Three proposed lower bounds for 4 electrons (3 up, 1 down) in a 2D trap

In the 2D continuum and in oscillator units, 4 electrons (3 up, 1 down) have H = Σ (pᵢ² + rᵢ²)/2 + Σ 3/rᵢⱼ, with six pairs. E is the lowest energy.
Test these claims.
(a) The oscillator shells give at least 6, and by convexity the classical potential energy is at least 27/12^(1/3), so E ≥ 6 + 27/12^(1/3).
(b) The ground state without repulsion, at 6, has a mean rᵢⱼ² of 10/3. By Jensen's inequality E ≥ 6 + 18/√(10/3).
(c) Use 1/r ≥ 3/(2·2.6) − r²/(2·2.6³). Each electron's 3 partners reduce its spring constant by 9/2.6³, and the terms rᵢ·rⱼ average to zero, so E ≥ 6·√(1 − 9/2.6³) + 27/2.6.

Final and intermediate bounds are rounded outwards (lower ones down, upper ones up) unless marked otherwise, with their coefficients rounded in the safe direction. The gap comes from the printed bounds.

1. A determinant. Fill the unit oscillator's orbitals, labelled by right and left circular quanta: (0,0) (1,0) (0,1) for spin up; (0,0) for spin down. The pair distribution follows from the form factors ⟨a|e^(ik·r)|b⟩, quoted without e^(−x/2), where x = k²/2. Each mode contributes the Laguerre polynomial Lₙ(y) on the diagonal, and the squared modulus (m!/n!)y^(n−m)[Lₘ^(n−m)(y)]² between m < n quanta, with y = x/2. The squared form factors between different orbitals are x/2 for (0,0)(1,0), (0,0)(0,1); x²/4 for (1,0)(0,1).
The diagonal form factors sum to 4 − x, whose square is 16 − 8x + x².
Exchange removes the sum of all squared moduli, 3 + x² (spin up) and 1 (spin down).
Halving the rest, Σ⟨e^(ik·rᵢⱼ)⟩ = (6 − 4x)e^(−x). By Fourier transformation, xʲe^(−x) adds to ⟨rˢ⟩ the Gaussian's value times (−s/2)(1 − s/2)…(j − 1 − s/2).
In Σ⟨1/rᵢⱼ⟩ the powers of x count as 1, 1/2 times √(π/2), which gives (6 − 2)·√(π/2) ≤ 5.0133.
No particle can lose a quantum, so the centre of mass is in its ground state, and the relative motion has the oscillator energy 2 + 3 = 5, half of it kinetic.

2. The upper bound. Stretching only the relative coordinates by t gives ⟨H⟩ ≤ 1 + 5/(2t²) + 5t²/2 + 15.040/t. At t = 1.54, E ≤ 17.75.

3. A bound that holds. 1/r is convex in r², so 1/r ≥ 3/(2d) − r²/(2d³) for any d > 0, which leaves a solvable oscillator. The sum of rᵢⱼ² is the particle number times the sum of squared distances from the centre of mass, so only the relative modes soften, to a frequency Ω. Here Ω² = 1 − 12/d³ and the constant is 27/d. Filling shells, the relative modes give at least 5Ω. At and near the optimized d:
d = 2.3: Ω = √(1 − 12/2.3³) ≥ 0.1171 and E ≥ 1 + 5·0.1171 + 27/2.3 ≥ 13.32
d = 2.5: Ω = √(1 − 12/2.5³) ≥ 0.4816 and E ≥ 1 + 5·0.4816 + 27/2.5 ≥ 14.20
d = 3.2: Ω = √(1 − 12/3.2³) ≥ 0.7961 and E ≥ 1 + 5·0.7961 + 27/3.2 ≥ 13.41

4. The claims.
(a) comes to 17.79 (rounded down), and is false: the trial state lies at least 0.04 below it. Both numbers use the whole trap.
(b) comes to about 15.86, which the bounds here don't decide. The argument fails. Jensen's inequality needs the mean rᵢⱼ² of the interacting state, which is free to expand.
(c) comes to about 14.58, which the bounds here don't decide. The argument fails. Σ rᵢ·rⱼ over pairs can be as low as −Σ rᵢ²/2, which replaces 3 by 4 for the relative modes.

Result: 14.20 ≤ E ≤ 17.75. The gap is 30.2% of the trial energy's rise above the free level, 17.75 − 6 = 11.75.